From D towards DQG, one inequality at a time: trisulfane (HSSSH) with its H1–S1–S2–S3 dihedral at 150°, (4e, 4o)

The model geometry is C2, with these bond lengths in Å: S1–S2, S2–S3 2.07; S1–H1, S3–H2 1.35. Angles: S3–S2–S1 107°, H1–S1–S2 98°. Dihedral: S3–S2–S1–H1 86°. From there the two halves turn rigidly about S1–S2, until the dihedral H1–S1–S2–S3 is 150°. H is the Coulomb Hamiltonian of 4 electrons in the 4 natural orbitals of a singlet CASSCF/cc-pVDZ solution, with 23 inner orbitals kept full. This finite model is defined by its integrals in double precision, and its lower bounds say nothing about the continuum.

Orbitals (main atomic weights):
1: σ(S–S); S2 3p 42%, S1 3p 34%
2: σ(S–S); S2 3p 49%, S3 3p 30%
3: σ*(S–S); S2 3p 33%, S3 3p 26%, S1 3p 22%
4: σ*(S–S); S2 3p 46%, S1 3p 22%

The determinant Φ with occupations |2200⟩ lies at −1193.7458 hartree. E is H's lowest singlet eigenvalue, in millihartree (mEh) from there, and −E will be called the correlation energy. Starting from the D lower bound, how much does each short violated inequality of type Q or G buy?

Energy bounds are rounded outwards (lower ones down, upper ones up). The gaps and percentages that follow come from the printed numbers.

⟨H⟩ is linear in the one- and two-electron density matrices (the moments), so its minimum under conditions that every state obeys is a lower bound, here certified in interval arithmetic. The minimizing moments are called the optimum. With annihilators a, occupations n = a†a and their total N, ⟨B†B⟩ ≥ 0 for any linear combination B of monomials aa (D), a†a† (Q) or a†a (G). The moments are spin-invariant, and obey the sum rules ⟨X(N − 4)⟩ = ⟨XS_z⟩ = 0 for X = 1 or a†a.

Full CI (20 singlet functions) gives a state Ψ with the leading weights |2200⟩ 0.971, |1111⟩ 0.012, |2020⟩ 0.0077, |0202⟩ 0.0052, |0220⟩ 0.0025, |2002⟩ 0.00099 and occupations 1.972, 1.970, 0.033, 0.026. Ψ proves E ≤ −31.085 and is numerically exact, so a lower bound's gap to that is its own slack. D gives E ≥ −377.9, a gap of 1116% of the correlation energy, and DQG gives E ≥ −31.833 (2.4%, in 0.07 s). Each step below finds a few monomials that expose a violation in the last optimum, imposes the condition on all their combinations (a small block of its matrix), and minimizes again. Progress is given as a share of the way from D to DQG. Moments are uncertified, and those of the D optimum include the occupations 1.971, 1.955, 0.045, 0.029.

Step 1. The optimum violates G on orbitals 1, 2 [σ(S–S)]. Take B₁ = a†₂↓a₁↓ and B₂ = a†₁↑a₂↑.
rounded mean of | Ψ | D
B₁†B₁ = n₁↓(1−n₂↓) = n₁↓ − n₁↓n₂↓ | 0.015 | 0.014
B₂†B₂ = (1−n₁↑)n₂↑ = n₂↑ − n₁↑n₂↑ | 0.014 | 0.006
B₁†B₂ = a†₁↓a₂↓a†₁↑a₂↑ = a†₁↑a†₁↓a₂↓a₂↑ | 0.006 | −1.341
In the last column the cross term's size exceeds the Cauchy–Schwarz limit √(0.014×0.006) = 0.009. For B = B₁ + B₂, ⟨B†B⟩ = 0.014 + 0.006 − 2×1.341 = −2.662, against 0.041 in Ψ. Then E ≥ −173.8, up by 204.1, and 59% of the way.

Step 2. The optimum violates G on orbitals 1, 2 [σ(S–S)]. Take B₁ = n₂↑, B₂ = n₁↑ and B₃ = a†₂↓a₁↓.
rounded mean of | Ψ | after step 1
B₁†B₁ = n₂↑ | 0.985 | 0.967
B₂†B₂ = n₁↑ | 0.986 | 0.966
B₃†B₃ = n₁↓(1−n₂↓) = n₁↓ − n₁↓n₂↓ | 0.015 | 0.005
B₁†B₂ = n₁↑n₂↑ | 0.971 | 0.961
B₁†B₃ = n₂↑a†₂↓a₁↓ | 0.001 | −0.377
B₂†B₃ = n₁↑a†₂↓a₁↓ | −0.001 | 0.377
For B = B₁ − B₂ + B₃, the last column gives ⟨B†B⟩ = 0.967 + 0.966 + 0.005 − 2×0.961 − 2×0.377 − 2×0.377 = −1.492, against 0.048 in Ψ. Then E ≥ −138.3, up by 35.5, and 69% of the way.

Step 3. The optimum violates G on orbital 1 [σ(S–S)]. For B = a†₁↑a₁↓, B†B = (1−n₁↑)n₁↓ = n₁↓ − n₁↑n₁↓ has the mean 0.006 in Ψ, but −0.465 in that optimum. Then E ≥ −95.2, up by 43.1, and 82% of the way.

Step 4. The optimum violates G on orbitals 1, 2 [σ(S–S)] and 3 [σ*(S–S)]. Take B₁ = a†₁↑a₃↑ and B₂ = a†₂↓a₁↓.
rounded mean of | Ψ | after step 3
B₁†B₁ = (1−n₁↑)n₃↑ = n₃↑ − n₁↑n₃↑ | 0.005 | 0.046
B₂†B₂ = n₁↓(1−n₂↓) = n₁↓ − n₁↓n₂↓ | 0.015 | 0.007
B₁†B₂ = a†₃↑a₁↑a†₂↓a₁↓ = −a†₂↓a†₃↑a₁↓a₁↑ | 0.000 | 0.109
In the last column the cross term's size exceeds the Cauchy–Schwarz limit √(0.046×0.007) = 0.018. For B = B₁ − B₂, ⟨B†B⟩ = 0.046 + 0.007 − 2×0.109 = −0.165, against 0.020 in Ψ. Then E ≥ −89.7, up by 5.5, and 83% of the way.

Step 5. The optimum violates G on orbitals 2 [σ(S–S)] and 3 [σ*(S–S)]. Take B₁ = a†₂↑a₃↓ and B₂ = a†₂↑a₂↓.
rounded mean of | Ψ | after step 4
B₁†B₁ = (1−n₂↑)n₃↓ = n₃↓ − n₂↑n₃↓ | 0.010 | 0.028
B₂†B₂ = (1−n₂↑)n₂↓ = n₂↓ − n₂↑n₂↓ | 0.006 | −0.025
B₁†B₂ = (1 − n₂↑)a†₃↓a₂↓ | 0.000 | 0.087
The last column's −0.025 for B₂ is already impossible, and the cross term makes it worse. For B = B₁ − B₂, ⟨B†B⟩ = 0.028 − 0.025 − 2×0.087 = −0.171, against 0.016 in Ψ. Then E ≥ −83.3, up by 6.4, and 85% of the way.

Step 6. The optimum violates G on orbitals 1, 2 [σ(S–S)] and 4 [σ*(S–S)]. Take B₁ = a†₂↑a₄↓ and B₂ = a†₁↑a₂↓.
rounded mean of | Ψ | after step 5
B₁†B₁ = (1−n₂↑)n₄↓ = n₄↓ − n₂↑n₄↓ | 0.005 | 0.035
B₂†B₂ = (1−n₁↑)n₂↓ = n₂↓ − n₁↑n₂↓ | 0.008 | −0.001
B₁†B₂ = a†₄↓a₂↑a†₁↑a₂↓ = −a†₁↑a†₄↓a₂↓a₂↑ | 0.000 | −0.073
The last column's −0.001 for B₂ is already impossible, and the cross term makes it worse. For B = B₁ + B₂, ⟨B†B⟩ = 0.035 − 0.001 − 2×0.073 = −0.112, against 0.013 in Ψ. Then E ≥ −81.2, up by 2.1, and 86% of the way.

Step 7. The optimum violates Q on orbitals 1 [σ(S–S)] and 3 [σ*(S–S)]. Take B₁ = a†₁↑a†₁↓ and B₂ = a†₁↑a†₃↓.
rounded mean of | Ψ | after step 6
B₁†B₁ = (1−n₁↑)(1−n₁↓) = 1 − n₁↑ − n₁↓ + n₁↑n₁↓ | 0.008 | 0.036
B₂†B₂ = (1−n₁↑)(1−n₃↓) = 1 − n₁↑ − n₃↓ + n₁↑n₃↓ | 0.008 | 0.002
B₁†B₂ = −(1 − n₁↑)a†₃↓a₁↓ | 0.000 | −0.056
In the last column the cross term's size exceeds the Cauchy–Schwarz limit √(0.036×0.002) = 0.008. For B = B₁ + B₂, ⟨B†B⟩ = 0.036 + 0.002 − 2×0.056 = −0.074, against 0.016 in Ψ. Then E ≥ −79.2, up by 2.0, and 86% of the way.

Step 8. The optimum violates Q on orbitals 1, 2 [σ(S–S)] and 3 [σ*(S–S)]. Take B₁ = a†₂↑a†₂↓ and B₂ = a†₁↑a†₃↓.
rounded mean of | Ψ | after step 7
B₁†B₁ = (1−n₂↑)(1−n₂↓) = 1 − n₂↑ − n₂↓ + n₂↑n₂↓ | 0.009 | 0.035
B₂†B₂ = (1−n₁↑)(1−n₃↓) = 1 − n₁↑ − n₃↓ + n₁↑n₃↓ | 0.008 | 0.003
B₁†B₂ = a₂↓a₂↑a†₁↑a†₃↓ = a†₁↑a†₃↓a₂↓a₂↑ | 0.000 | 0.056
In the last column the cross term's size exceeds the Cauchy–Schwarz limit √(0.035×0.003) = 0.010. For B = B₁ − B₂, ⟨B†B⟩ = 0.035 + 0.003 − 2×0.056 = −0.074, against 0.017 in Ψ. Then E ≥ −78.6, up by 0.6, and 86% of the way.

Step 9. The optimum violates G on orbitals 1, 2 [σ(S–S)] and 4 [σ*(S–S)]. Take B₁ = a†₁↑a₄↓ and B₂ = a†₂↑a₁↓.
rounded mean of | Ψ | after step 8
B₁†B₁ = (1−n₁↑)n₄↓ = n₄↓ − n₁↑n₄↓ | 0.008 | 0.031
B₂†B₂ = n₁↓(1−n₂↑) = n₁↓ − n₁↓n₂↑ | 0.009 | 0.005
B₁†B₂ = a†₄↓a₁↑a†₂↑a₁↓ = −a†₂↑a†₄↓a₁↓a₁↑ | 0.000 | 0.038
In the last column the cross term's size exceeds the Cauchy–Schwarz limit √(0.031×0.005) = 0.012. For B = B₁ − B₂, ⟨B†B⟩ = 0.031 + 0.005 − 2×0.038 = −0.040, against 0.017 in Ψ. Then E ≥ −78.5, up by 0.1, and 87% of the way.

Step 10. The optimum violates G on orbitals 1, 2 [σ(S–S)] and 3, 4 [σ*(S–S)]. Take B₁ = a†₄↑a₁↑, B₂ = a†₂↑a₃↑ and B₃ = a†₂↓a₃↓.
rounded mean of | Ψ | after step 9
B₁†B₁ = n₁↑(1−n₄↑) = n₁↑ − n₁↑n₄↑ | 0.983 | 0.948
B₂†B₂ = (1−n₂↑)n₃↑ = n₃↑ − n₂↑n₃↑ | 0.012 | 0.027
B₃†B₃ = (1−n₂↓)n₃↓ = n₃↓ − n₂↓n₃↓ | 0.012 | 0.027
B₁†B₂ = a†₁↑a₄↑a†₂↑a₃↑ = −a†₁↑a†₂↑a₄↑a₃↑ | −0.016 | −0.158
B₁†B₃ = a†₁↑a₄↑a†₂↓a₃↓ = −a†₁↑a†₂↓a₄↑a₃↓ | −0.061 | −0.178
B₂†B₃ = a†₃↑a₂↑a†₂↓a₃↓ = −a†₂↓a†₃↑a₃↓a₂↑ | 0.002 | −0.006
For B = B₁ + 2B₂ + 2B₃, the last column gives ⟨B†B⟩ = 0.948 + 4×0.027 + 4×0.027 − 4×0.158 − 4×0.178 − 8×0.006 = −0.228, against 0.787 in Ψ. Then E ≥ −72.8, up by 5.7, and 88% of the way.

Some later steps, taken in the same way:
step | type | the block's lowest eigenvalue | E ≥ | of the way | gap over −E
15 | G | −0.021 | −68.7 | 89% | 121%
20 | Q | −0.013 | −60.7 | 92% | 95%
30 | G | −0.0047 | −55.4 | 93% | 78%
40 | G | −0.00093 | −53.8 | 94% | 73%

At step 10, withdrawing the block of step 1, 2, 3, 4, 5, 6, 7, 8, 9 or 10 would cost 129.3, 70.1, under 0.1, 13.7, 11.0, 2.1, 6.3, 1.6, 0.1 or 5.7 mEh. After step 40, the whole matrices still have an eigenvalue of −0.024 in Q and −0.098 in G.